A one-dimensional complex A₂B with contact forces

The real line holds two bosons A of mass 9 and charge −1 and one particle B of mass 2 and charge 3. H = Σpᵢ²/2mᵢ + Σgᵢⱼδ(xᵢ − xⱼ) over three pairs (ħ = 1), with the charges' products g(AA) = 1 and g(AB) = −3. Is A₂B stable, and where is the bottom E of its spectrum?

Decimal bounds, including those on the margin of stability, are rounded outwards (lower ones down, upper ones up). Percentages come from the printed bounds.

A pair of reduced mass μ has the cusp exp(−κ|x|), with κ = −μg: κ(AA) = −1 × 9/2 = −9/2 and κ(AB) = 3 × 18/11 = 54/11. So AB is bound at −½ × 54/11 × 3 = −81/11.

Hall–Post: the internal kinetic energy is the sum of the pairs' relative ones with weights (mᵢ + mⱼ)/20, and each weight divides that pair's energy. Dropping the AA repulsion leaves E ≥ −2 × (81/11)/(11/20) = −3240/121 ≥ −26.7769.

Barta: E is at least the least Hψ/ψ of any positive ψ. The product ψ of the three cusps cancels every δ, and decays in each gap at the rate a = Σκ of the pairs spanning it. With vᵢ = −∂ᵢ ln ψ/mᵢ, the two orderings up to reflection have
ordering | a | v | Hψ/ψ = −Σ½mv² | probability
AAB | 9/22, 108/11 | −1/22, −23/22, 54/11 | −9/968 − 4761/968 − 2916/121 = −14049/484 | 1/13
ABA | 9/22, 9/22 | −1/22, 0, 1/22 | −9/968 − 9/968 = −9/484 | 12/13
The least value, in AAB, proves E ≥ −14049/484 ≥ −29.0269. The probabilities go as 1/Πa, halved for ABA with no separate mirror image, and averaging gives E ≤ −9/4 = −2.2500.

The v need not be a gradient. Squaring ∂ᵢ + mᵢvᵢ proves E ≥ −max Σ½mv² whenever the separation speeds of two neighbours, before and after their exchange, add up to at least −2g: −2 for AA and 6 for AB. The optimum rounds to this, with v reversed and negated in mirror images.
ordering | v | Σ½mv²
AAB | 0, −0.84, 3.77 | 17.3881
ABA | −1.39, 0, 1.39 | 17.3889
In AAB, for instance, AA has 2 × (−0.84) = −1.68 and AB has 4.61 + 1.39 = 6 with ABA. Hence E ≥ −17.3889.

For an upper bound, let the rate in a gap depend freely on the two groups that it separates: a = 5.5 for A–AB and 8.4 for B–A₂.
ordering | probability | v | Σ½mv² | contacts Σga
AAB | 0.5670 | −11/18, −29/90, 4.2 | 19.79 | 5.5 − 25.2 = −19.7
ABA | 0.4330 | −11/18, 0, 11/18 | 3.361 | −16.5 − 16.5 = −33
The unrounded entries give E ≤ −12.7835, and sums of 3, 8 and 24 such functions, with identical particles told apart and then symmetrized, give −13.5652, −13.7748 and −13.8006 (0.78 s).

Against E ≤ −13.8006, relative gaps are 94% for Hall–Post, 110% for Barta and 26% for the unrounded v, whose bound is −17.3883 (60 ms). Dropping the AA repulsion lowers that to −18.702. Uncertified, the optimum's multipliers (and the trial state) give probability 0.768 (0.621) to AAB and 0.232 (0.379) to ABA, while ⟨δ⟩ is under 0.01 (2.52) for AA and 5.80 (5.02) for AB.

Thresholds are −81/11 for A + AB and 0 for B + A₂. So A₂B is stable, by at least 6.4369 and at most 10.0247, against A + AB.